First stop band for sound in a laminate of three layers

Longitudinal waves cross an infinite laminate of period 1, obeying −(p u′)′ = λ w u with λ = (2πν)². Its layers have thicknesses d = 0.3, 0.4 and 0.3, moduli p = 2, 50 and 50, and densities w = 3, 1.5 and 8. Bound the frequencies ν₁ and ν₂ at the edges of the first gap.

Bounds are rounded outwards (lower ones down, upper ones up). Percentages come from the printed numbers, and those after “at least” are rounded down.

The edges are the two lowest antiperiodic eigenvalues λⱼ = 1/xⱼ, and by Hadamard's theorem the period's transfer matrix has (2 + tr T)/4 = Π(1 − λxⱼ). A layer with r = d/p, m = wd and φ² = λrm multiplies (u, pu′) by [[cos φ, r sin φ/φ], [−λm sin φ/φ, cos φ]]. The running product T is a power series with exact rational coefficients, shown here cut short and rounded:

through layer | r | m | T₁₁ | T₁₂ | T₂₁ | T₂₂
1 | 0.15 | 0.9 | 1 − 0.0675λ + 0.00075938λ² | 0.15 − 0.003375λ | −0.9λ + 0.02025λ² | 1 − 0.0675λ + 0.00075938λ²
2 | 0.008 | 0.6 | 1 − 0.0771λ + 0.0010901λ² | 0.158 − 0.0042814λ | −1.5λ + 0.06339λ² | 1 − 0.1599λ + 0.0030193λ²
3 | 0.006 | 2.4 | 1 − 0.0933λ + 0.0020558λ² | 0.164 − 0.0063928λ | −3.9λ + 0.26499λ² | 1 − 0.5463λ + 0.015365λ²

The full, unrounded product has
(2 + tr T)/4 ≈ 1 − 0.1599 λ + 0.004355123 λ² − 4.478875×10⁻⁵ λ³ + 2.455141×10⁻⁷ λ⁴ − 8.392821×10⁻¹⁰ λ⁵ + …

The xⱼ are the Green's operator's eigenvalues, all positive, and Newton's identities give its traces sₙ = Σ xⱼⁿ:
s₁ = Σr Σm/4 = 0.164×3.9/4 = 0.1599
s₂ ≈ 0.1599 s₁ − 0.004355123 × 2 ≈ 0.01685776
s₃ ≈ 0.1599 s₂ − 0.004355123 s₁ + 4.478875×10⁻⁵ × 3 ≈ 0.002133538
s₄ ≈ 0.1599 s₃ − 0.004355123 s₂ + 4.478875×10⁻⁵ s₁ − 2.455141×10⁻⁷ × 4 ≈ 0.0002739148
s₅ ≈ 0.1599 s₄ − 0.004355123 s₃ + 4.478875×10⁻⁵ s₂ − 2.455141×10⁻⁷ s₁ + 8.392821×10⁻¹⁰ × 5 ≈ 3.522713×10⁻⁵

Since x₁ ≤ s₁, ν₁ ≥ 0.398 (Lyapunov, Krein). The ratio sₙ/sₙ₋₁ bounds x₁ from below, being a weighted mean of the xⱼ. Likewise the roots of (s₃ − xs₂)(s₅ − xs₄) = (s₄ − xs₃)² are Ritz values, and bound x₁ and x₂ from below. From these s₂ to s₅, x² − 0.143934x + 0.00196786 ≈ 0, so x₁ ≥ 0.12863 and x₂ ≥ 0.0152. Each leaves less of s₅ for the other: x₁⁵ + x₂⁵ ≤ s₅, with x₂ ≤ x₁, gives x₁ ≤ 0.12864 and x₂ ≤ 0.0267. The exact traces confirm all four. Without rounding, in terms of ν = 1/(2π√x), and ending at other traces, against a true gap of about 0.78397 (uncertified, from the roots of 2 + tr T):

last trace | ν₁ | ν₂ | share of the gap proved
1 | ≥ 0.398 | ≥ 0.562 | none
2 | [0.441, 0.491] | ≥ 0.578 | 11.1%
3 | [0.4435, 0.4474] | ≥ 0.731 | 36.2%
4 | [0.44373, 0.44395] | [0.889, 1.682] | 56.8%
5 | [0.4437449, 0.4437505] | [1.07, 1.29] | 79.9%
6 | [0.4437455, 0.4437458] | [1.177, 1.239] | 93.5%
7 | [0.4437455, 0.4437456] | [1.215, 1.230] | 98.4%
8 | [0.4437455, 0.4437456] | [1.2250, 1.2282] | 99.7%
9 | [0.4437455, 0.4437456] | [1.22715, 1.22781] | 99.9%

Nine traces take 29 ms and forbid 0.4437456 < ν < 1.22715, a band 94% as wide as its central frequency. By their upper bounds, the two edges supply at least 80% and 10% of s₁, and 99% and 0.22% of s₃. The travel time is Σ√(rm) ≈ 0.3674 + 0.06928 + 0.1200, so Bragg's condition gives ν ≈ 0.898, inside the gap.